A sum of squares for three coupled anharmonic coordinates

(a) A particle in three dimensions has H = −∇² + V with V = 9x⁴ + y²z²/2 + z⁴/2 + x²y + 2y² (ħ²/2m = 1). E₀ is its lowest energy. Enclose E₀ between a sum of squares and a Gaussian.
(b) As in (a), with V = 9x⁴ + y²z²/2 + 4z⁴ + x²y + 2y².
(c) As in (a), with V = 9x⁴ + y²z²/2 + 9z⁴ + x²y + 2y².

Bounds are rounded outwards (lower ones down, upper ones up). Gaps and percentages come from the rounded numbers as printed.

(a) For any real vector field W, H = ΣAᵢ†Aᵢ + U with Aᵢ = ∂ᵢ + Wᵢ and U = V + div W − |W|². So E₀ ≥ min U.

W = (x, y, z) has div W = 3 and |W|² = x² + y² + z², so
  U = 9x⁴ + y²z²/2 + z⁴/2 + x²y − x² + y² − z² + 3
    = 9(x² + y/18 − 1/18)² + (1/2)(z² − 1)² + y²z²/2 + (35/36)(y + 1/35)² + 173/70
and E₀ ≥ 173/70 > 2.47.

W = (2x, 4y/3, 2z/3) has div W = 4 and |W|² = 4x² + 16y²/9 + 4z²/9, so
  U = 9x⁴ + y²z²/2 + z⁴/2 + x²y − 4x² + 2y²/9 − 4z²/9 + 4
    = 9(x² + y/18 − 2/9)² + (1/2)(z² − 4/9)² + y²z²/2 + (7/36)(y + 4/7)² + 1924/567
and E₀ ≥ 1924/567 > 3.39.

W = (2x, 7y/5 + 1/10, 4z/5) has div W = 21/5 and |W|² = 4x² + 49y²/25 + 16z²/25 + 7y/25 + 1/100, so
  U = 9x⁴ + y²z²/2 + z⁴/2 + x²y − 4x² + y²/25 − 16z²/25 − 7y/25 + 419/100
    = 9(x² + y/18 − 2/9)² + (1/2)(z² − 16/25)² + y²z²/2 + (11/900)(y − 26/11)² + 95493/27500
and E₀ ≥ 95493/27500 > 3.47.

Upper bound. Let ψ² be Gaussian with variances (α, β, δ) and mean (0, y₀, 0), so that its kinetic energy is 1/(4α) + 1/(4β) + 1/(4δ). Here ⟨V⟩ = 27α² + y₀²δ/2 + βδ/2 + 3δ²/2 + y₀α + 2y₀² + 2β. With α = 1/6, β = 1/3, δ = 1/2 and y₀ = 0, E₀ ≤ (3/2 + 3/4 + 1/2) + (3/4 + 1/12 + 3/8 + 2/3) = 37/8 < 4.63.

So 3.47 ≤ E₀ ≤ 4.63, a gap of 26% of the zero-point energy. Numerically (uncertified) E₀ ≈ 4.532. On the same scale the lower bounds 2.47, 3.39 and 3.47 miss it by 45%, 25% and 23%, and the upper by 2.2%.

(b) W = (7x/5, 7y/5, 7z/5) has div W = 21/5 and |W|² = 49x²/25 + 49y²/25 + 49z²/25, so
  U = 9x⁴ + y²z²/2 + 4z⁴ + x²y − 49x²/25 + y²/25 − 49z²/25 + 21/5
    = 9(x² + y/18 − 49/450)² + 4(z² − y/20 − 27/100)² + (1/2)(yz + 2z/5)² + (1/450)(y + 1/5)² + 3z²/25 + 2376/625
and E₀ ≥ 2376/625 > 3.80.

W = (2x, 4y/3, 5z/3) has div W = 5 and |W|² = 4x² + 16y²/9 + 25z²/9, so
  U = 9x⁴ + y²z²/2 + 4z⁴ + x²y − 4x² + 2y²/9 − 25z²/9 + 5
    = 9(x² + y/18 − 2/9)² + 4(z² − y/24 − 7/18)² + (1/2)(yz + z/3)² + (3/16)(y + 20/81)² + 5z²/18 + 8615/2187
and E₀ ≥ 8615/2187 > 3.93.

W = (2x, 4y/3 + 1/12, 5z/3) has div W = 5 and |W|² = 4x² + 16y²/9 + 25z²/9 + 2y/9 + 1/144, so
  U = 9x⁴ + y²z²/2 + 4z⁴ + x²y − 4x² + 2y²/9 − 25z²/9 − 2y/9 + 719/144
    = 9(x² + y/18 − 2/9)² + 4(z² − 25/72)² + y²z²/2 + 7y²/36 + 2635/648
and E₀ ≥ 2635/648 > 4.06.

Upper bound. Here ⟨V⟩ = 27α² + y₀²δ/2 + βδ/2 + 12δ² + y₀α + 2y₀² + 2β. With α = 1/6, β = 1/3, δ = 1/4 and y₀ = −1/30, E₀ ≤ (3/2 + 3/4 + 1) + (3/4 + 301/7200 + 3/4 − 1/180 + 301/450) = 39277/7200 < 5.46.

So 4.06 ≤ E₀ ≤ 5.46, a gap of 26% of the zero-point energy. Numerically (uncertified) E₀ ≈ 5.338. On the same scale the lower bounds 3.80, 3.93 and 4.06 miss it by 29%, 26% and 24%, and the upper by 2.3%.

(c) W = (4x/3, 4y/3, 4z/3) has div W = 4 and |W|² = 16x²/9 + 16y²/9 + 16z²/9, so
  U = 9x⁴ + y²z²/2 + 9z⁴ + x²y − 16x²/9 + 2y²/9 − 16z²/9 + 4
    = 9(x² + y/18 − 8/81)² + 9(z² − 8/81)² + y²z²/2 + (7/36)(y + 16/63)² + 6484/1701
and E₀ ≥ 6484/1701 > 3.81.

W = (2x, 4y/3, 2z) has div W = 16/3 and |W|² = 4x² + 16y²/9 + 4z², so
  U = 9x⁴ + y²z²/2 + 9z⁴ + x²y − 4x² + 2y²/9 − 4z² + 16/3
    = 9(x² + y/18 − 2/9)² + 9(z² − 2/9)² + y²z²/2 + (7/36)(y + 4/7)² + 92/21
and E₀ ≥ 92/21 > 4.38.

W = (2x, 4y/3 + 1/12, 2z) has div W = 16/3 and |W|² = 4x² + 16y²/9 + 4z² + 2y/9 + 1/144, so
  U = 9x⁴ + y²z²/2 + 9z⁴ + x²y − 4x² + 2y²/9 − 4z² − 2y/9 + 767/144
    = 9(x² + y/18 − 2/9)² + 9(z² − 2/9)² + y²z²/2 + 7y²/36 + 71/16
and E₀ ≥ 71/16 > 4.43.

Upper bound. Here ⟨V⟩ = 27α² + y₀²δ/2 + βδ/2 + 27δ² + y₀α + 2y₀² + 2β. With α = 1/6, β = 1/3, δ = 1/6 and y₀ = 0, E₀ ≤ (3/2 + 3/4 + 3/2) + (3/4 + 1/36 + 3/4 + 2/3) = 107/18 < 5.95.

So 4.43 ≤ E₀ ≤ 5.95, a gap of 26% of the zero-point energy. Numerically (uncertified) E₀ ≈ 5.851. On the same scale the lower bounds 3.81, 4.38 and 4.43 miss it by 35%, 25% and 24%, and the upper by 1.7%.